Weighted cluster bounds for the attractive Hubbard model on the diamond chain at n = 2/3

Spin-½ electrons move on an infinite one-dimensional lattice with sites A, B and C in each cell. Each cell's bonds, with the far end's cell offset in brackets, are A–B, A–C, B–A(1), C–A(1). Coordination numbers are 4 for A, and 2 for B and C.

  H = −Σ_bonds t T_ij + Σ_sites U d_i,

with T_ij = Σ_σ (c†_iσ c_jσ + h.c.), n_i = n_i↑ + n_i↓ and d_i = n_i↑ n_i↓. Here t = 1 and U = −3. There are n = 2/3 electrons per site, or 2 per cell, and e is the ground-state energy per site. How well do clusters of 2 to 8 sites, and stars, bound e from below?

Bounds are rounded outwards (lower ones down, upper ones up), and levels are rounded down unless marked “about”. Unless stated otherwise, gaps and percentages come from the printed numbers.

Single bonds. Sharing each site's terms equally among its bonds writes H − μ Σ n_i, with μ = −3.6, as a sum of two-site operators h.
  4 per cell (1 = A, 2 = B): h = −T_12 − 0.75 d_1 − 1.5 d_2 + 0.9 n_1 + 1.8 n_2. Its covalent and two ionic singlets form [[2.7, −√2, −√2], [−√2, 1.05, 0], [−√2, 0, 2.1]]. With N = 0 to 4 electrons the lowest levels are 0, 1.35 − 0.05√481 ≥ 0.2534, −0.0495, 2.925 − 0.025√1609 ≥ 1.9221 and 3.15.
A cell has ⟨Σ n_i⟩ = 2, so e ≥ [4 × (−0.0495) − 3.6 × 2]/3 = −2.4660.

Stars. Give each site its own terms, with μ = −1.8, and half of each of its bonds. Its neighbours then enter through a single orbital 2, with hopping ½√(Σt²).
  A: Σt² = 4 × 1², so h = −T_12 − 3 d_1 + 1.8 n_1, with lowest levels 0, 0.9 − 0.1√181 ≥ −0.4454, −1.1288, 1.2 − 0.2√34 ≥ 0.0338 and 0.6 for N = 0 to 4.
  B and C: Σt² = 2 × 1², so h = −√0.5 T_12 − 3 d_1 + 1.8 n_1, with lowest levels 0, 0.9 − 0.1√131 ≥ −0.2446, −0.6230, 1.2 − 0.1√86 ≥ 0.2726 and 0.6 for N = 0 to 4.
So e ≥ [−1.1288 + 2 × (−0.6230) − 1.8 × 2]/3 = −1.9916.

Upper bounds come from trial states. Uncorrelated sites, filled at random so as to minimize just the on-site terms, have energy −1. A Hartree–Fock state with no appreciable local spins and about equal densities on equivalent sites gives e ≤ −1.6775. Matrix-product states of bond dimension 16, 40 and 100 give e ≤ −1.7185, −1.7200 and −1.7202. A gap is the distance from a lower bound to −1.7202, relative to the energy −1 + 1.7202 = 0.7202 gained over the uncorrelated sites.

Anderson's clusters. Averaging a ground state over the lattice's symmetries keeps its energy and gives equivalent terms equal means. The equivalent sites are B ~ C. So if a cluster operator h has the same total coefficient, for each type of term, as one cell of H − μ Σ n_i, then 3e − 2μ = ⟨h⟩, which is at least the lowest level λ of h over all sectors of particle number and Sᶻ. Each bound has its own best μ, and a cluster's means refer to a mixture of the lowest states of h with the right density. The table gives the lower bound on e when each total is shared equally, and when the shares are optimized. Sites are named by position, so B1 is site B of cell 1.
row | sites | shape | bonds | largest sector | equal weights | optimized | gap | seconds
(a) | A0 B0 C0 | path | 2 | 9 | −2.3514 | −2.3514 | 88% | <0.1
(b) | A0 B0 A1 | path | 2 | 9 | −2.2033 | −2.2033 | 67% | <0.1
(c) | A0 B0 C0 A1 | 4-ring | 4 | 36 | −1.8768 | −1.8768 | 22% | <0.1
(d) | A0 B0 C0 A1 B1 | 4-ring, one dangling site | 5 | 100 | −1.9094 | −1.8477 | 18% | 0.1
(e) | A0 B0 C0 A1 B1 C1 | 4-ring, two dangling sites | 6 | 400 | −1.9076 | −1.8271 | 15% | 0.3
(f) | A0 B0 C0 A1 B1 C1 A2 | two 4-rings | 8 | 1225 | −1.8118 | −1.7661 | 6.4% | 0.7
(g) | A0 B0 C0 A1 B1 C1 A2 B2 | two 4-rings, one dangling site | 9 | 4900 | −1.8296 | −1.7639 | 6.1% | 4
With equal weights (d), (e) and (g) each lose to some smaller cluster. Optimized, (f) with 7 sites beats every equal-weight row.

Number the sites as listed, from 1. Row (d) has bonds 12 13 24 34 45. Its optimized weights, at μ = −1.74, round to
  h = −1.73(T_12 + T_13)/2 − 2.04(T_24 + T_34)/2 − 0.23 T_45 − 0.9 d_1 − 2.1 d_4 − 6.17(d_2 + d_3)/2 + 0.17 d_5 + 0.56 n_1 + 1.18 n_4 + 3.43(n_2 + n_3)/2 + 0.05 n_5.
With 0, 1, 2, … electrons the lowest levels are about 0.00, −0.67, −2.069, −2.062, −2.062, −1.93, −1.72, −1.47, −1.21, 0.49, 1.44. The proved minimum gives e ≥ [−2.0686 − 1.74 × 2]/3 ≥ −1.8496. A separate certificate, not shown, has less rounded coefficients, and its own minimum over all particle numbers gives −1.8477.

Row (e) has bonds 12 13 24 34 45 46. Its optimized weights, at μ = −1.62, round to
  h = −1.27(T_12 + T_13)/2 − 2.01(T_24 + T_34)/2 − 0.72(T_45 + T_46)/2 − 0.5 d_1 − 2.5 d_4 − 5.45(d_2 + d_3)/2 − 0.55(d_5 + d_6)/2 + 0.34 n_1 + 1.28 n_4 + 2.93(n_2 + n_3)/2 + 0.31(n_5 + n_6)/2.
The levels are about 0.00, −0.64, −2.00, −2.03, −2.241, −2.14, −2.203, −1.94, −2.02, −1.67, −1.55, −0.06, 0.72. The proved minimum gives e ≥ [−2.2411 − 1.62 × 2]/3 ≥ −1.8271.

Row (g) has bonds 12 13 24 34 45 46 57 67 78. In its certificate, at μ = −1.61, h is the sum over rows of the coefficient times the average of the operators.
operators | equal share | mean at equal shares (uncertified) | optimized coefficient, rounded
T_ij, total −4:
  T_12, T_13 | 2/9 | 1.01 | −0.6
  T_24, T_34 | 2/9 | 0.73 | −1.3
  T_45, T_46 | 2/9 | 0.86 | −1.36
  T_57, T_67 | 2/9 | 0.80 | −0.7
  T_78 | 1/9 | 1.28 | −0.04
d_i on A, total −3:
  d_1 | 1/3 | 0.45 | −0.07
  d_4 | 1/3 | 0.41 | −2.66
  d_7 | 1/3 | 0.43 | −0.27
d_i on B and C, total −6:
  d_2, d_3 | 2/5 | 0.09 | −2.9
  d_5, d_6 | 2/5 | 0.07 | −3.13
  d_8 | 1/5 | 0.17 | 0.03
n_i on A, total 1.61:
  n_1 | 1/3 | 1.18 | 0.07
  n_4 | 1/3 | 1.17 | 1.37
  n_7 | 1/3 | 1.18 | 0.17
n_i on B and C, total 3.22:
  n_2, n_3 | 2/5 | 0.40 | 1.55
  n_5, n_6 | 2/5 | 0.36 | 1.67
  n_8 | 1/5 | 0.55 | 0
The levels are about 0.00, −0.49, −1.61, −1.78, −2.064, −2.072, −2.074, −2.056, −2.02, −1.94, −1.90, −1.79, −1.75, −1.37, −1.13, 0.08, 0.66. The proved minimum gives e ≥ [−2.0742 − 1.61 × 2]/3 ≥ −1.7648. A separate certificate with less rounded coefficients gives −1.7639. Equal weights let ⟨T_78⟩ exceed ⟨T_24⟩ by 0.55, and the optimum brings both to about 0.85.

Reweighting (g) gains 0.0657, or 60% of its gap at equal weights. By the unrounded bounds of separate runs, reweighting only T_ij gives 32% of that gain, only d_i gives 6% and only n_i gives 4%. Reweighting all but T_ij gives 11%, all but d_i gives 33% and all but n_i gives 37%.

The gap 0.0437 of (g) splits among the terms of H by the difference of their uncertified means:
term | coefficient per site | mean in the bound | in the best trial state | part of the gap
T_ij | −4/3 | 0.8529 | 0.8021 | 0.068
d_i on A | −1 | 0.4186 | 0.5154 | −0.097
d_i on B and C | −2 | 0.1040 | 0.0677 | 0.073

Result: −1.7639 ≤ e ≤ −1.7202, a gap of 6.1%. The lower bound comes from the separate certificate for row (g). The best mean-field energy found, −1.6775, is too high by 0.0427 to 0.0864.